The mixture A₂B₂ in a three-dimensional trap, with Coulomb forces

Two bosons A of mass 1 and two bosons B of mass 2 move in ℝ³, each with p²/2m + ½mx² (ħ = ω = 1). A pair at distance r has V = 9/r for AA, V = 3/r for AB and V = 1/r for BB. E is the ground-state energy.

Bounds, including those on the pairs' levels, are rounded outwards (lower ones down, upper ones up). The gap and its percentage come from the printed numbers.

The total mass is 2 + 4 = 6. Post's identity makes H − 3/2 a sum of pair terms ½wp² + ½kr² + V, with k = mm′/6 and w = (m + m′)²/(6mm′). Bazley's projection certifies their levels.
pair | number | k | w | √(wk) | first order | level ≥
AA | 1 | 1/6 | 2/3 | 0.3333 | 0.5000 + 7.1810 | 3.8650
AB | 4 | 1/3 | 3/4 | 0.5000 | 0.7500 + 2.7640 | 2.6150
BB | 1 | 2/3 | 2/3 | 0.66667 | 1.0000 + 1.1284 | 1.9519
So E ≥ 1.5 + 3.8650 + 4 × 2.6150 + 1.9519 = 17.7769.

The internal kinetic energy of A₂ and B₂ can be reshared, since any normalized mix of pᵢ − P/N, pⱼ − P′/N′ and two species' relative momentum is conjugate to r, with P and P′ their total momenta. A share s from N bosons of total mass M gives like pairs w = 4s/M, and n unlike pairs √w = Σ√(s(N − 1)²/Mn) + √((M + M′)²/6MM′n). A gives 0.31 (was 1/3) to AA and 0.69 (was 2/3) to AB; B gives 0.27 (was 1/3) to AB and 0.73 (was 2/3) to BB (0.49 s to optimize).
pair | w, rounded down | √(wk) | first order | level ≥
AA | 0.31 × 2 ≥ 0.62000 | 0.32146 | 0.4822 + 7.3124 | 3.8544
AB | [√(0.69 × 1/8) + √(0.27 × 1/16) + √(3/16)]² ≥ 0.73376 | 0.49456 | 0.7418 + 2.7791 | 2.6098
BB | 0.73 × 1 ≥ 0.73000 | 0.6976 | 1.0464 + 1.1031 | 1.9855
Now E ≥ 1.5 + 3.8544 + 4 × 2.6098 + 1.9855 = 17.7791.

From above take exp(−½Σar²), with a = −0.0613 for AA, 0.165 for AB and 0.453 for BB. A pair has ⟨r²⟩ = (3/2)R and ⟨1/r⟩ = 2/√(πR), where R is its resistance in a network of conductances a. Modes within A have stiffness −2 × 0.0613 + 2 × 0.165 = 0.2074 and within B have stiffness 2 × 0.165 + 2 × 0.453 = 1.236. Energies are rounded up.
pair | R | (3/4)a(1/m + 1/m′) | (3/4)kR | ⟨V⟩ | all such pairs
AA | 2/0.2074 ≈ 9.643202 | −0.0919 | 1.2055 | 3.2703 | 4.3839
AB | (1/2)/0.2074 + (1/2)/1.236 + 1/0.6600 ≈ 4.33048 | 0.1857 | 1.0827 | 1.6268 | 11.5808
BB | 2/1.236 ≈ 1.6181 | 0.3398 | 0.8091 | 0.8871 | 2.0360
With the centre of mass, E ≤ 19.5007.

So 17.7791 ≤ E ≤ 19.5007. The gap 1.7216 is 16% of the trial state's Σ|⟨V⟩| = 10.7, and resharing gained little. Gaussians of the unrounded widths overshoot the reshared levels by totals of 0.6696 for AA, 0.9071 for AB and 0.0491 for BB, leaving 0.0958 for the trial state's extra kinetic energy and rounding.

Scaling every V gives:
V for AB | A's share to AB | Post | reshared | upper
0.6/r | 0.75 | 9.205 | 9.213 | 9.456
12/r | 0.68 | 38.256 | 38.256 | 44.449